Making a bootstrap see the offset charge of a loop of three Josephson junctions

Superconducting islands 1 and 2 and the ground, 0, are joined by the junctions 1–0, 1–2 (area 0.75, flux phase π) and 2–0 (area 0.5). A junction of the default area, 1, has capacitance C and Josephson energy 0.25, in units of e²/2C. H = 4(n − g)ᵀc⁻¹(n − g) + V, where c is the capacitance matrix in units of C, nⱼ = −i ∂/∂φⱼ counts Cooper pairs, with no cut-off, the offset charges are g = (0.1, 0.75), and
  V = −0.25 cos φ₁ − 0.125 cos φ₂ + 0.1875 cos(φ₁ − φ₂).
Bound the ground energy E₀.

Bounds, including those on the charging energy, ε and the shift, are rounded outwards (lower ones down, upper ones up). Gaps and percentages come from the printed numbers.

Here c = [1.75, −0.75; −0.75, 1.25], so the charging energy at g = 0 is (40n₁² + 48n₁n₂ + 56n₂²)/13. With the offsets it is (400n₁² + 480n₁n₂ + 560n₂² − 440n₁ − 888n₂ + 355)/130. With uⱼ = exp(iφⱼ), n − g has the same commutators as n, so squares alone can't prove more than the ground energy at g = 0. But charges are integers, which makes each of these products P nonnegative:
  n₁(n₁ − 1), n₂(n₂ − 1), (n₁ + n₂)(n₁ + n₂ − 1), (n₁ − n₂)(n₁ − n₂ + 1)

Subtracting
  1.4n₂(n₂ − 1) + 0.2(n₁ + n₂)(n₁ + n₂ − 1)
leaves the charging energy (374n₁² + 428n₁n₂ + 352n₂² − 414n₁ − 680n₂ + 355)/130, which is at least 0.2045 for all real n. Its offset can only raise the energy, so E₀ ≥ 0.2045 + min ε, where ε is the local energy of any exp F under (187n₁² + 214n₁n₂ + 176n₂²)/65 + V. Take
  F = 0.08 cos φ₁ + 0.04 cos φ₂ − 0.07 cos(φ₁ − φ₂)
  ∂₁F = −0.08 sin φ₁ + 0.07 sin(φ₁ − φ₂)
  ∂₂F = −0.04 sin φ₂ − 0.07 sin(φ₁ − φ₂)
  ε = (−22085 − 21936 cos φ₁ − 12740 cos φ₂ + 11968 cos 2φ₁ + 6848 cos(φ₁ + φ₂) + 28302 cos(φ₁ − φ₂) + 2816 cos 2φ₂ − 8960 cos(2φ₁ − φ₂) − 3864 cos(φ₁ − 2φ₂) + 7301 cos(2φ₁ − 2φ₂))/1300000
A sum of squares proves ε ≥ −0.041, so E₀ ≥ 0.1635. On the charge states (−1, 1), (0, 0), (0, 1), (1, 0), (1, 1),
  H = [387/130, 0.09375, −0.125, 0, 0; 0.09375, 71/26, −0.0625, −0.125, 0; −0.125, −0.0625, 27/130, 0.09375, −0.125; 0, −0.125, 0.09375, 63/26, −0.0625; 0, 0, −0.125, −0.0625, 467/130],
and the vector (0.04, 0.02, 1, −0.04, 0.04) gives E₀ ≤ 0.1928.

Level L imposes ⟨O†O⟩ ≥ 0 on products of up to L of V's exponentials, or up to L − 1 and one charge, and ⟨O†PO⟩ ≥ 0 on products of up to L − 1. The duals are checked exactly. The gap is the distance to the best upper bound, relative to the shift E₀(g) − E₀(0) ≈ 0.207.

L | free moments | lower bound without P | with P | gap | seconds
1 | 20 | −0.031 | 0.169 | 0.10 | 0.03
2 | 98 | −0.016066 | 0.190448 | 1.3×10⁻⁴ | 0.3
3 | 248 | −0.01604824 | 0.19047435 | 1.4×10⁻⁷ | 7

A trial state with all |nⱼ| ≤ 15 gives E₀ ≤ 0.19047438. At g = 0, the last bound without P and a similar trial state put E₀(0) in [−0.01604824, −0.01604821], so the shift lies in [0.20652256, 0.20652262].

kept at level 2 (selected cases) | lower bound | part of the full gain
no P | −0.0161 | 0%
only ⟨P⟩ ≥ 0 | 0.1868 | 98.3%
only single islands' P | 0.1894 | 99.5%
only P = n₁(n₁ − 1) | 0.0065 | 10.9%
only P = n₂(n₂ − 1) | 0.1827 | 96.3%
only P = (n₁ + n₂)(n₁ + n₂ − 1) | 0.0431 | 28.7%
everything | 0.1904 | 100%

The last optimum without P has ⟨n⟩ = g, and its least ⟨P⟩ is ⟨(n₁ − n₂)(n₁ − n₂ + 1)⟩ = −0.22, which no integer charge allows.

As the first offset varies, with the products P shifted to follow it:

g₁ | E₀, from level 2 and a trial state
0 | [0.251256, 0.251291]
0.2 | [0.190197, 0.190226]
0.4 | [0.370783, 0.370840]
0.6 | [0.769189, 0.769275]
0.8 | [0.550826, 0.550926]